The transverse-field Ising model on a 13-site fragment of the face-centred cubic lattice, at Γ = 1.5

With Pauli matrices on 13 sites, H = C − Γ Σ Xᵢ and C = Σ J ZᵢZⱼ over 28 bonds:
J = 2 on 1–5, 2–7, 5–10, 6–8, 6–9, 7–11
J = 1 on 1–3, 1–8, 2–4, 2–9, 3–8, 4–9, 5–8, 7–9, 8–10, 8–12, 9–11, 9–13, 10–12, 11–13
J = −1 on 1–6, 2–6, 3–5, 4–7, 5–12, 6–10, 6–11, 7–13
Bound the lowest energy E₀.

Bounds are rounded outwards (lower ones down, upper ones up), and the values g(b) are rounded down before they are summed. Errors come from the printed bounds.

C is least, −22, in 2 configurations, such as {1,2,6,10,11} down, which frustrates 3–8, 4–9, 5–8, 7–9, 8–12, 9–13. So −22 − 13×1.5 = −41.5 ≤ E₀ ≤ −22. Give each site half of its bonds' energy, of size at most ½Σ|J|. Xᵢ anticommutes with that, so E₀ ≥ −4×√(1.5² + 1.5²) − 4×√(1.5² + 2.5²) − 4×√(1.5² + 3.5²) − √(1.5² + 4²) ≥ −39.651. That ignores frustration. Sharing out only 0.45C, and bounding the rest by C's minimum, E₀ ≥ −0.55×22 − 4×√(1.5² + 0.675²) − 4×√(1.5² + 1.125²) − 4×√(1.5² + 1.575²) − √(1.5² + 1.8²) ≥ −37.223.

No off-diagonal element is positive, so E₀ ≥ min Hψ/ψ over configurations, for any ψ > 0 (Barta). Take ψ = r^(C/2) with r = 0.779. If flipping site i raises C by 2bᵢ, then Hψ/ψ = Σ g(bᵢ) with g(b) = −b/2 − 1.5×0.779ᵇ, which is at least −4.204 at b = 8, −3.762 at 7, −3.336 at 6, −2.931 at 5, −2.553 at 4, −2.21 at 3, −1.911 at 2, −1.669 at 1, −1.5 at 0, −1.426 at −1, −1.472 at −2, −1.674 at −3, −2.074 at −4, −2.729 at −5, −3.713 at −6, −5.117 at −7, −7.061 at −8. The worst configuration at 8 of the 21 values of C:
C | configurations | down spins of the worst | Hψ/ψ
−22 | 2 | {1,2,6,10,11} | g(8) + 6g(5) + 6g(1) ≥ −31.804
−20 | 16 | {1,2,3,6,10,11} | g(8) + 4g(5) + 3g(3) + 4g(1) + g(−1) ≥ −30.66
−18 | 44 | {3,5,7,8,9,12} | g(8) + 4g(5) + 2g(3) + 4g(1) + 2g(−1) ≥ −29.876
−8 | 412 | {3,5,7,8,12} | 3g(5) + g(4) + g(3) + 5g(1) + 2g(−3) + g(−5) ≥ −27.978
−6 | 634 | {1,2,10,11} | 2g(5) + 4g(3) + 4g(1) + 2g(−3) + g(−8) ≥ −31.787
−2 | 842 | {3,5,8,12} | 3g(5) + g(4) + 3g(1) + 2g(−1) + 3g(−3) + g(−7) ≥ −29.344
6 | 694 | {6,8,9} | 2g(3) + 4g(1) + 2g(−1) + 4g(−3) + g(−8) ≥ −27.705
18 | 8 | {} | g(0) + 4g(−1) + 6g(−3) + 2g(−7) ≥ −27.482
The other 13 values of C give at least −30.034, so Barta's bound is E₀ ≥ −31.804.

The eigenvector certifies −28.32408 ≤ E₀ ≤ −28.32407. It has mean X ≈ 0.57, and weight ≈ 0.18 on the 2 minima of C. Optimized Barta and Rayleigh bounds, with sizes counted after symmetry, and errors from that upper end relative to the 6.32407 that it gains below −22:
  log ψ ∝ C (1 parameter): −31.793 (55%) and −27.533 (13%)
  a weight per bond (8 parameters): −29.642 (21%) and −27.978 (5.5%)
  + ZᵢZⱼ at distance 2 (16 parameters, 0.2 s): −28.991 (11%) and −28.203 (1.9%)
  + all ZᵢZⱼ (23 parameters, 0.1 s): −28.944 (9.8%) and −28.236 (1.4%)
  + any function of each bᵢ (43 parameters, 0.9 s): −28.508 (2.9%) and −28.292 (0.51%)
Minimizing ⟨H⟩ subject only to ⟨O†O⟩ ≥ 0 needs no enumeration. It gives −29.533 (19%; 74 moments) with O spanned by 1 and single Paulis, −29.499 (19%; 193 moments) with bond ZZ too and −28.386 (0.98%; 1422 moments, 3 s) with all bond strings.

The two simple lower bounds at other fields, each retuned, with wC shared out among the sites and the rest bounded by C's minimum:
Γ | w | anticommutation ≥ | r | Barta ≥ | E₀ ≤
0.25 | 0.1 | −24.58 | 0.606 | −23.04 | −22.22
1 | 0.3 | −32.15 | 0.735 | −27.79 | −25.08
3 | 0.95 | −52.45 | 0.856 | −46.55 | −43.21
10 | 1 | −134.83 | 0.9508 | −132.35 | −131.18